25 particles with the Coulomb repulsion 1/r in a periodic 3D cell

25 identical classical particles lie in a periodic cell of volume 25, which is a 2 : 2 : 1 box. They and their images interact by v(r) = 1/r, in a uniform neutralizing background. Enclose e₀, the least value of the energy per particle e.

Bounds are rounded outwards (lower ones down, upper ones up). Gaps come from the printed bounds.

The edges are 3.684, 3.684, 1.842, and the wave exp(2πik·x) with indices (n₁ n₂ n₃) has k² = q/13.572, where q = n₁² + n₂² + 4n₃². Take Ewald's split v = s + w with s = erfc(√π r)/r, and let a hat denote the Fourier transform. Then e = b + ½ Σ s(r) + ½ Σ m ŵ(k). The first sum is over a particle's partners and images, averaged over particles, and the second over k ≠ 0, with m = |Σ exp(2πik·x)|²/625. The constant is b = [−ŝ(0) − w(0)]/2 = −1.5. Both sums are nonnegative, and a particle's own images give 2.11×10⁻⁶, so e₀ ≥ −1.5000.

A Bravais lattice fits if its reciprocal basis has integer indices with determinant ±25. The best found are:
basis | q | first three r (partners) | ½ Σ s | ½ Σ m ŵ | e, at most
(1 −3 1) (4 −1 0) (2 3 1) | 14, 17, 17 | 1.013 (2), 1.105 (2), 1.115 (2) | 0.0288 | 0.0320 | −1.4392
(3 −2 0) (3 2 −1) (1 −1 −2) | 13, 17, 18 | 1.032 (2), 1.065 (2), 1.095 (2) | 0.0299 | 0.0341 | −1.4360
(0 3 −1) (3 1 1) (1 −1 −2) | 13, 14, 18 | 0.991 (2), 1.065 (2), 1.083 (2) | 0.0324 | 0.0372 | −1.4304
(2 2 −1) (1 1 2) (2 −3 −1) | 12, 18, 17 | 1.042 (6), 1.105 (2), 1.328 (4) | 0.0325 | 0.0385 | −1.4290
None of 304 numerical descents beats the first.

Following Delsarte and Yudin, move a function g(x) = Σ g_k cos(2πk·x)/25 from the first sum to the second. Both stay nonnegative if g lies below s summed over images and g_k ≥ −ŵ(k), and the bound rises by [g₀ − g(0)]/2. Linear programs find g, and Taylor bounds on boxes prove the inequality. Gaps are relative to the 0.0608 between b and the upper bound. Unused waves have g_k = 0, so their ½ Σ m ŵ is dropped, which is listed for the best trial on the same scale. The relaxed (dual) optimum can give an unused wave an impossible m ≤ −0.002, and the first with k² < 5.5 is named.
q up to | waves | lower bound | gap | dropped | violated | seconds
4 | 14 | −1.4974 | 96% | 53% | m(1 0 1) = −0.33 | 0.2
9 | 70 | −1.4802 | 67% | 53% | m(3 1 0) = −0.28 | 0.4
16 | 124 | −1.4739 | 57% | 33% | m(3 3 0) = −0.096 | 0.6
33 | 408 | −1.4465 | 12% | under 0.1% | m(3 3 2) = −0.11 | 1.2
49 | 730 | −1.4455 | 10% | under 0.1% | m(5 5 1) = −0.022 | 3.1
66 | 1132 | −1.4454 | 10% | under 0.1% | m(8 2 0) = −0.055 | 2.4
So −1.4454 ≤ e₀ ≤ −1.4392.

Some waves of the best certificate, with m averaged over those related by symmetry (uncertified; 0 means zero within the solvers' tolerance):
indices | number | q | k | ŵ | ŵ + g_k | m, relaxed | m, trial
(1 0 0) | 4 | 1 | 0.271 | 3.43 | 3.44 | 0 | 0
(1 1 0) | 4 | 2 | 0.384 | 1.36 | 1.36 | 0 | 0
(0 0 1) | 2 | 4 | 0.543 | 0.428 | 0.411 | 0 | 0
(2 1 1) | 16 | 9 | 0.814 | 0.0598 | 0.0380 | 0 | 0
(3 0 0) | 4 | 9 | 0.814 | 0.0598 | 0.0414 | 0 | 0
(3 1 0) | 8 | 10 | 0.858 | 0.0427 | 0.0252 | 0 | 0
(2 2 1) | 8 | 12 | 0.940 | 0.0224 | 0.00617 | 0 | 0
(3 0 1) | 8 | 13 | 0.979 | 0.0164 | 0.0022 | 0 | 0
(3 2 0) | 8 | 13 | 0.979 | 0.0164 | 0.0028 | 0 | 0
(3 1 1) | 16 | 14 | 1.016 | 0.0121 | 0 | 0.022 | 0.13
(0 0 2) | 2 | 16 | 1.086 | 0.00665 | 0 | 0.40 | 0
(4 0 0) | 4 | 16 | 1.086 | 0.00665 | 0 | 0.24 | 0
(1 0 2) | 8 | 17 | 1.119 | 0.00497 | 0.00051 | 0 | 0
(3 2 1) | 16 | 17 | 1.119 | 0.00497 | 0 | 0.34 | 0.25
(4 1 0) | 8 | 17 | 1.119 | 0.00497 | 0 | 0.077 | 0.25
(1 1 2) | 8 | 18 | 1.152 | 0.00372 | 0 | 0.12 | 0.25
(3 3 0) | 4 | 18 | 1.152 | 0.00372 | 0 | 0.087 | 0
(2 0 2) | 8 | 20 | 1.214 | 0.00211 | 0.00032 | 0 | 0
(4 0 1) | 8 | 20 | 1.214 | 0.00211 | 0 | 0.15 | 0
(4 2 0) | 8 | 20 | 1.214 | 0.00211 | 0 | 0.0030 | 0
(2 0 3) | 8 | 40 | 1.717 | 1.03×10⁻⁵ | 0.00096 | 0 | 0.25
Over all waves, and from unrounded values, the trial's ½ Σ (ŵ + g_k) m is 45% of the gap, with 16% from (2 0 3), and its pairs' s − g is the rest.

The infinite bcc crystal has e = −1.4442. That lies within the enclosure, so no frustration is proved.